Lower bounds from spin-reflection positivity for a 12-site piece of the square lattice in the extended Hubbard model

The sites, with one orbital each, lie on a square grid:

 1   2       3
 4   5   6   7
     8   9  10
        11  12

The 15 nearest-neighbour bonds are 1–2, 4–5–6–7, 8–9–10, 11–12, 1–4, 2–5, 3–7, 5–8, 6–9, 7–10, 9–11 and 10–12. The Hamiltonian is H = −t Σ hᵢⱼ + U Σ nᵢ↑nᵢ↓ + V Σ (nᵢ − 1)(nⱼ − 1), where hᵢⱼ = Σσ (c†ᵢσ cⱼσ + h.c.) hops along a bond. Here t = 1, U = 4 and V = 1 on the bonds, so energies are in units of t.

E(M) is the lowest energy of this finite lattice model with 12 electrons and Sᶻ = M, that is, with total spin at least M. We certify these energies and the spin gap.

Bounds are rounded outwards (lower ones down, upper ones up), unless marked ≈. Differences and percentages come from the printed numbers, and errors marked < are rounded up.

Sites 2, 3, 4, 6, 8, 10 and 11 form one sublattice, against five in the other, and we start from half the difference, M = 1. Exchange particles and holes for the down spins, with a sign on one sublattice. A state becomes a 792×792 matrix W, indexed by the occupations a of seven up electrons and b of seven down holes. H acts as L(W) = TW + WT + D∘W, where T is the spinless hopping, ∘ multiplies entries, and D(a, b) = ½Σᵢⱼ Vᵢⱼ(aᵢ − bᵢ)(aⱼ − bⱼ) with Vᵢᵢ = 4. Moving one electron from site 1 to 2 costs D = 4 − 1 = 3. The matrix V has no eigenvalue below 1.18, so the cross term −a·Vb is minus a Gram matrix.

Replacing a Hermitian W by |W| can't raise that term and changes no other, so some lowest state has W₀ ⪰ 0 (Lieb). If W ≻ 0 and L(W) ⪰ eW, then E(1) tr(W₀W) = tr(W₀L(W)) ≥ e tr(W₀W). This matrix form of Barta's bound needs only 792×792 factorizations for 627,264 amplitudes. The one-electron levels are ±2.811, ±2.075, ±1.289, ±1.064 and 0 (four times). W = 1 has L(W) = 2T, so the lowest seven give e ≈ 2×(−7.239) = −14.478. The best determinant found gives −7.58192 and a converged Lanczos vector −8.33485. Errors below are measured from the latter, as shares of the correlation energy between the two, 0.75293.

The matrix exp(−βT) is a projected spin-density-wave state, and multiplying its entries by exp(−gD), a Jastrow factor, keeps it positive. With tr W² = 1 and δ = 10⁻⁷ added to the diagonal, the largest e and the Rayleigh quotient bracket E(1) (a dash is below −100):

β | g = 0 | g = 0.05 | g = 0.1 | g = 0.2 | g = 0.3
0.3 | [−10.3, −6.3] | [−10.7, −5.9] | [−11.1, −5.3] | [−11.8, −4.3] | [−12.4, −3.3]
0.5 | [−15.7, −7.53] | [−9.8, −7.38] | [−9.8, −7.0] | [−10.7, −6.0] | [−11.5, −4.9]
0.7 | [−51, −7.63] | [−16.3, −7.82] | [−9.29, −7.75] | [−10.1, −7.0] | [−11.0, −5.9]
1.5 | [–, −6.6] | [−51, −7.49] | [−20, −7.95] | [−10.3, −8.07] | [−10.6, −7.39]
3 | [–, −6.0] | [−62, −6.9] | [−29, −7.59] | [−15.4, −8.03] | [−13.0, −7.61]
10 | [–, −5.8] | [–, −6.8] | [–, −7.48] | [–, −7.97] | [–, −7.61]

The best lower bound here, at β = 0.7 and g = 0.1, errs by 127%, and the best upper bound, at β = 1.5 and g = 0.2, by 35%. Lanczos vectors grown from W = 1 needn't be positive, so δ is tuned for their lower bounds.

steps | least eigenvalue of W | δ | E(1) ≥ | error | E(1) ≤ | error
4 | −0.02 | 0.03 | −10.27 | 257% | −7.218 | 148%
8 | −0.005 | 0.03 | −9.56 | 163% | −8.142 | 26%
12 | −0.003 | 0.03 | −11.32 | 396% | −8.265 | 9.3%
16 | −0.005 | 0.1 | −11.75 | 454% | −8.309 | 3.4%
24 | −10⁻⁴ | 0.003 | −9.51 | 156% | −8.33440 | 0.060%
32 | 2×10⁻⁶ | 10⁻⁴ | −8.45 | 15% | −8.33485 | <0.002%
48 | 3×10⁻⁶ | 3×10⁻⁶ | −8.3407 | 0.78% | −8.33485 | <0.002%

After 124 Lanczos steps, W's eigenvalues begin 0.743, 0.279, 0.254, 0.204 and 0.163. With δ = 10⁻⁹ it proves −8.33486 ≤ E(1) ≤ −8.33485, in 6.7 s. Other sectors go the same way.

M | size of W | free electrons | E(M) ≥ | E(M) ≤ | E(M) − E(M − 1)
0 | 924 | −14.478 | −8.3349 | −8.3348 | –
1 | 792 | −14.478 | −8.3349 | −8.3348 | [−0.0001, 0.0001]
2 | 495 | −14.478 | −7.9723 | −7.9721 | [0.3625, 0.3628]
3 | 220 | −12.350 | −6.8867 | −6.8866 | [1.0854, 1.0857]
4 | 66 | −9.772 | −5.4367 | −5.4366 | [1.4499, 1.4501]
5 | 12 | −5.622 | −3.1056 | −3.1055 | [2.3310, 2.3312]
6 | 1 | 0.000 | 0.0000 | 0.0000 | [3.1055, 3.1056]

So E(1) belongs to a triplet, no state lies more than 0.0001 below it, and the lowest state of higher spin is 0.3625 to 0.3628 above it, against 0.000 for free electrons.